Ground-state bootstrap of an anharmonic well in a magnetic field

A spinless particle of unit mass and charge moves in ℝ³, with ħ = 1, in a uniform field B = 4 along z. H = ½(p − A)² + V, with A = ½B(−y, x, 0) and
  V = −(x² + y² + z²) + 0.25(x² + y² + z²)² + 0.5(x²y² + x²z² + y²z²) + x² − 2xyz.
Bound the ground energy E₀ on both sides.

Bounds, including those on V and trial energies, are rounded outwards (lower ones down, upper ones up). Widths, growth factors and percentages come from the printed numbers, and keep two significant digits.

Expanded,
  H = 0.5p_x² + 0.5p_y² + 0.5p_z² − 2xp_y + 2yp_x + 0.25x⁴ + x²y² + x²z² + 0.25y⁴ + y²z² + 0.25z⁴ − 2xyz + 2x² + y² − z².
Means are averaged over the symmetries (x, y) → (−x, −y); (y, z) → (−y, −z) with complex conjugation. The equations of motion are
  i[H, x] = p_x + 2y
  i[H, y] = p_y − 2x
  i[H, z] = p_z
  i[H, p_x] = 2p_y − x³ − 2xy² − 2xz² + 2yz − 4x
  i[H, p_y] = −2p_x − 2x²y − y³ − 2yz² + 2xz − 2y
  i[H, p_z] = −2x²z − 2y²z − z³ + 2xy + 2z
and stationarity gives
  O = xy: ⟨xp_y⟩ + ⟨yp_x⟩ − 2⟨x²⟩ + 2⟨y²⟩ = 0
  O = xp_x: ⟨p_x²⟩ + 2⟨xp_y⟩ + 2⟨yp_x⟩ − ⟨x⁴⟩ − 2⟨x²y²⟩ − 2⟨x²z²⟩ + 2⟨xyz⟩ − 4⟨x²⟩ = 0
  O = yp_y: ⟨p_y²⟩ − 2⟨xp_y⟩ − 2⟨yp_x⟩ − 2⟨x²y²⟩ − ⟨y⁴⟩ − 2⟨y²z²⟩ + 2⟨xyz⟩ − 2⟨y²⟩ = 0
  O = zp_z: ⟨p_z²⟩ − 2⟨x²z²⟩ − 2⟨y²z²⟩ − ⟨z⁴⟩ + 2⟨xyz⟩ + 2⟨z²⟩ = 0
No operator lowers the ground energy, so ⟨O†[H, O]⟩ ≥ 0:
  O = x − iy: −⟨xp_y⟩ + ⟨yp_x⟩ + 2⟨x²⟩ + 2⟨y²⟩ + 1 ≥ 0
  O = p_x + ip_y: −2⟨p_x²⟩ − 2⟨p_y²⟩ + ⟨x³p_y⟩ − 2⟨x²yp_x⟩ + 2⟨xy²p_y⟩ + 2⟨xz²p_y⟩ − ⟨y³p_x⟩ − 2⟨yz²p_x⟩ + 2⟨xzp_x⟩ − 2⟨yzp_y⟩ + 4⟨xp_y⟩ − 2⟨yp_x⟩ + 2.5⟨x²⟩ + 2.5⟨y²⟩ + 2⟨z²⟩ + 3 ≥ 0
  O = p_x − ip_y: 2⟨p_x²⟩ + 2⟨p_y²⟩ − ⟨x³p_y⟩ + 2⟨x²yp_x⟩ − 2⟨xy²p_y⟩ − 2⟨xz²p_y⟩ + ⟨y³p_x⟩ + 2⟨yz²p_x⟩ − 2⟨xzp_x⟩ + 2⟨yzp_y⟩ − 4⟨xp_y⟩ + 2⟨yp_x⟩ + 2.5⟨x²⟩ + 2.5⟨y²⟩ + 2⟨z²⟩ + 3 ≥ 0
  O = p_x − ix: −⟨p_x²⟩ + 2⟨xp_y⟩ − 2⟨yp_x⟩ − ⟨x⁴⟩ − 2⟨x²y²⟩ − 2⟨x²z²⟩ + 2⟨xyz⟩ − 2.5⟨x²⟩ + ⟨y²⟩ + ⟨z²⟩ + 2.5 ≥ 0
  O = p_z − iz: −⟨p_z²⟩ − 2⟨x²z²⟩ − 2⟨y²z²⟩ − ⟨z⁴⟩ + 2⟨xyz⟩ + ⟨x²⟩ + ⟨y²⟩ + 3.5⟨z²⟩ − 0.5 ≥ 0
Products of x and p are Weyl-ordered.

The lowest Landau level and V ≥ −1.08, which a sum of squares proves, give E₀ ≥ 0.92. With mixed moments, H equals 1.2 + Σ v†Gv, where the positive pivots of G's Gaussian elimination show that it is a sum of squares:
  v = (z², y², x², 1), G = [0.25, 0.2485, 0.2455, −0.538; 0.2485, 0.25, 0.245, −0.535; 0.2455, 0.245, 0.25, −0.53; −0.538, −0.535, −0.53, 1.187], pivots ≈ 0.25, 0.0030, 0.0086, 0.029
    v†Gv = 0.25x⁴ + 0.49x²y² + 0.491x²z² + 0.25y⁴ + 0.497y²z² + 0.25z⁴ − 1.06x² − 1.07y² − 1.076z² + 1.187
  v = (p_z, ixy, iz), G = [0.5, 0.402, −0.191; 0.402, 0.51, −0.157; −0.191, −0.157, 0.076], pivots ≈ 0.50, 0.19, 0.0030
    v†Gv = 0.5p_z² + 0.51x²y² − 0.314xyz + 0.076z² − 0.191
  v = (p_y, ip_x, yz, ixz, iy, x), G = [0.5, −0.454, 0, 0.164, −0.986, −1; −0.454, 0.5, −0.196, 0, 1, 1.21; 0, −0.196, 0.503, −0.334, −0.234, −0.689; 0.164, 0, −0.334, 0.509, −0.154, 0.187; −0.986, 1, −0.234, −0.154, 2.07, 2.33; −1, 1.21, −0.689, 0.187, 2.33, 3.06], pivots ≈ 0.50, 0.088, 0.065, 0.20, 3.4×10⁻⁴, 0.0029
    v†Gv = 0.5p_x² + 0.5p_y² − 2xp_y + 2yp_x + 0.509x²z² + 0.503y²z² − 1.686xyz + 3.06x² + 2.07y² − 2.196
So E₀ ≥ 1.2.

By themselves, squares O†O with O above weight 2 add nothing, since their leading terms can't cancel. They count in the rows that impose both ⟨O†O⟩ ≥ 0 and ⟨O†[H, O]⟩ ≥ 0. The weights are 1 for x, y and z and 2 for each momentum. The table has the least and greatest ⟨H⟩ that the constraints allow, for all O up to a weight, from exactly checked semidefinite duals. The width between them is relative to E₀ − min V ≈ 2.94.

constraints | free moments | lower | upper | width | seconds
squares only | 21 | 1.24 | none | — | 0.03
both, weight 2 | 19 | 1.24 | 2.38 | 0.39 | 0.04
both, weight 3 | 53 | 1.883 | 2.09 | 0.070 | 0.2
both, weight 4 | 117 | 1.91402 | 1.933 | 0.0065 | 4
both, weight 5 | 238 | 1.9143835 | 1.914474 | 3.1×10⁻⁵ | 47

A trial state with 24 oscillator states a mode gives E₀ ≤ 1.9143865. With constraints left out at weight 4, each bound's distance from the opposite end of the best interval, [1.9143835, 1.9143865], grows by the factor in brackets:

restriction | lower | upper
momenta appear in no product | 1.76 (×420) | 2.31 (×21)
no product of two momenta | 1.9108 (×9.8) | 1.994 (×4.3)
no O above weight 2 mixes variables | 1.64 (×750) | 2.27 (×19)
⟨O†[H, O]⟩ ≥ 0 only to weight 3, stationarity kept | 1.884 (×83) | 2.09 (×9.4)
⟨O†O⟩ only to weight 3 | 1.902 (×34) | 2.03 (×6.2)

With ⟨H⟩ at most the trial state's energy, the constraints bound other means, beside uncertified values.

mean of | certified at weight 4 | an optimum with squares only
L = xp_y − yp_x | [0.256, 0.271] | 0.53
x² + y² | [0.5691, 0.5763] | 0.72
x² − y² | [−0.2522, −0.2440] | −0.44
(x² + y²)² | [0.666, 0.682] | 1.54

The trial states (x + iy)ᵐ exp(−(x² + y²)/4v − z²/1.96) have energies
  m = 0: 0.25/v − 107453/1960000 + 3.98v + 2.5v² ≤ 2.079 at v = 0.22
  m = 1: 0.5/v − 4027453/1960000 + 7.96v + 7.5v² ≤ 2.329 at v = 0.21
At B = 0, weight 4 and a trial state put the ground energy in [0.76683, 0.76734], so the diamagnetic shift is in [1.147043, 1.147557]. Keeping the zero-field state adds B²⟨x² + y²⟩/8 ≈ 1.815, which is 58% above the shift's upper bound. In other fields, at weight 4:

B | E₀ | ⟨xp_y − yp_x⟩
2 | [1.124, 1.139] | [0.110, 0.130]
6 | [2.835, 2.863] | [0.40, 0.65]
8 | [3.799, 3.833] | [0.53, 1.29]